Inner projections for two particles on a 3-sphere, with softened dipolar repulsion

Two spin-½ fermions on the surface of a 3-sphere in ℝ⁴ have H = −½(∇₁² + ∇₂²) + V, with V = 2/(1 + r³) along the chord r, for unit radius. E is the lowest level of symmetry ³P°, whose states are functions of r times z₁ − z₂.

Bounds are rounded outwards (lower ones down, upper ones up). Gaps come from the printed numbers.

Write the state as f(r) times the free state with orbital momenta 0 and 1. On f, H = 3/2 + K + V, and means ⟨…⟩ have the weight r⁴(4 − r²)^(1/2) on [0, 2]. Here Krᵏ = ¼k(k + 6) rᵏ − k(k + 3) rᵏ⁻², so Kr² = −10 + 4r² and Kr³ = −18r + (27/4)r³. Its levels are 0, 4, 10, … ⟨Krᵏ⟩ = 0 and ⟨r⟩ = μ = (512/105)/π ≈ 1.552140 give ⟨r²⟩ = 5/2, ⟨r³⟩ = (8/3)μ, ⟨r⁴⟩ = 7, ⟨r⁵⟩ = (256/33)μ, ⟨r⁶⟩ = 21, ⟨r⁷⟩ = (10240/429)μ, ⟨r⁸⟩ = 66 and ⟨r⁹⟩ = (32768/429)μ.

Schwarz's inequality gives V ≥ |g⟩⟨g|/⟨g²/V⟩ for any g. Choosing g = (K − ε)f makes this weaker repulsion solvable: it lifts as many of K's levels above ε as the quadratic form G = ⟨fg⟩ + ⟨g²/V⟩ has negative directions. Try f = 1, with Kf = 0 and 1/V = (1 + r³)/2:
⟨(1 + r³)f²⟩ = ⟨1 + r³⟩ = 1 + (8/3)μ.
So G ≈ 2.5695ε² − ε, negative from 0 to 0.389. Hence E − 3/2 ≥ 0.389.

At ε = 0.462, one level must be lifted:
f = 1 + 0.18r² − 0.044r³
g = −2.262 + 0.792r + 0.63684r² − 0.276672r³
⟨fg⟩ ≈ ⟨−2.262 + 0.792r + 0.22968r² − 0.034584r³ + 0.0797832r⁴ − 0.07782192r⁵ + 0.01217357r⁶⟩ ≈ −0.72456
⟨g²/V⟩ ≈ ⟨2.558322 − 1.791504r − 1.1269r² + 3.688531r³ − 1.807846r⁴ − 1.303096r⁵ + 1.168483r⁶ − 0.01634163r⁷ − 0.1761958r⁸ + 0.0382737r⁹⟩ ≈ 0.72345.
G ≈ −0.00111 < 0, so E − 3/2 ≥ 0.462. Bazley's projection on 1, 2, 4, 8 and 16 of K's eigenfunctions gives 0.389, 0.4544, 0.462959, 0.46298815 and 0.462988495.

Building f from the first n of 1, r², r³, …, with Rayleigh–Ritz in the same, encloses E − 3/2. Gaps are relative to V's shift of this level, about 0.463.
n | lower | upper | gap | time
2 | 0.4544 | 0.4637 | 2.0% | 10 ms
3 | 0.46278 | 0.46300 | 0.048% | 10 ms
4 | 0.462947 | 0.462990 | 0.0093% | 10 ms
6 | 0.46298815 | 0.46298850 | 7.6×10⁻⁵% | 20 ms
8 | 0.462988450 | 0.462988496 | 9.9×10⁻⁶% | 40 ms
So, with Bazley's lower bound, 1.962988495 ≤ E ≤ 1.962988496.